Two coupled potential curves

(a) A particle on the line with two internal states has H = −d²/dx² + [[V₁, C], [C, V₂]] (ħ²/2m = 1), with V₁ = x² + x, V₂ = x² − 6x and C = 3. Enclose its lowest energy E₀.
(b) As in (a), with C = 5.

Bounds are rounded outwards (lower ones down, upper ones up). Gaps and percentages come from the rounded numbers as printed.

(a) Each channel obeys −d²/dx² ≥ W′ − W² with a W of its own. So with Uᵢ = Vᵢ + Wᵢ′ − Wᵢ², H ≥ E if U₁ > E and (U₁ − E)(U₂ − E) ≥ C² everywhere.

The uncoupled oscillators' W₁ = x + 1/2 and W₂ = x − 3 give the constants 3/4 and −8, so E₀ ≥ −29/8 − √((35/8)² + 9) = −29/8 − √1801/8 > −8.930.

Take W₁ = W₂ = 2x/3 − 11/6, and E = −53/6. Then
  U₁ − E = 5x²/9 + 31x/9 + 221/36 = (5/9)(x + 31/10)² + 4/5
  U₂ − E = 5x²/9 − 32x/9 + 221/36
  (U₁ − E)(U₂ − E) − C² = 25x⁴/81 − 5x³/81 − 293x²/54 − 221x/324 + 37177/1296 = (25/81)(x² − x/10 − 9)² + (41/324)(x − 401/82)² + 2191/3321
so E₀ ≥ −53/6 > −8.834.

Upper bound. Put exp(−a(x − bᵢ)²/2) in channel i, with overlap exp(−a(b₁ − b₂)²/4). For a = 1, b₁ = 5/2 and b₂ = 3, the channels' energies are 1/2 + 1/2 + 35/4 = 39/4 and 1/2 + 1/2 − 9 = −8, and their coupling is 3e^(−1/16). So E₀ ≤ 7/8 − √((71/8)² + 9e^(−1/8)) < −8.436.

So −8.834 ≤ E₀ ≤ −8.436, a gap of 41% of the height above the lower adiabatic curve's minimum (0.976). Numerically (uncertified) E₀ ≈ −8.4492. On the same scale the lower bounds −8.930 and −8.834 miss it by 49% and 39%, and the upper by 1.4%.

(b) The uncoupled oscillators' W₁ = x + 1/2 and W₂ = x − 3 give the constants 3/4 and −8, so E₀ ≥ −29/8 − √((35/8)² + 25) = −29/8 − 5√113/8 > −10.269.

Take W₁ = W₂ = 2x/3 − 5/3, and E = −29/3. Then
  U₁ − E = 5x²/9 + 29x/9 + 68/9 = (5/9)(x + 29/10)² + 173/60
  U₂ − E = 5x²/9 − 34x/9 + 68/9
  (U₁ − E)(U₂ − E) − C² = 25x⁴/81 − 25x³/81 − 34x²/9 − 340x/81 + 2599/81 = (x − 3)²[(25/81)(x + 5/2)² + 89/324] + (1/2)(x − 394/81)² + 5549/13122
so E₀ ≥ −29/3 > −9.667.

For a = 1, b₁ = 7/3 and b₂ = 8/3, the channels' energies are 1/2 + 1/2 + 70/9 = 79/9 and 1/2 + 1/2 − 80/9 = −71/9, and their coupling is 5e^(−1/36). So E₀ ≤ 4/9 − √((25/3)² + 25e^(−1/18)) < −9.204.

So −9.667 ≤ E₀ ≤ −9.204, a gap of 49% of the height above the lower adiabatic curve's minimum (0.939). Numerically (uncertified) E₀ ≈ −9.2232. On the same scale the lower bounds −10.269 and −9.667 miss it by 111% and 47%, and the upper by 2.0%.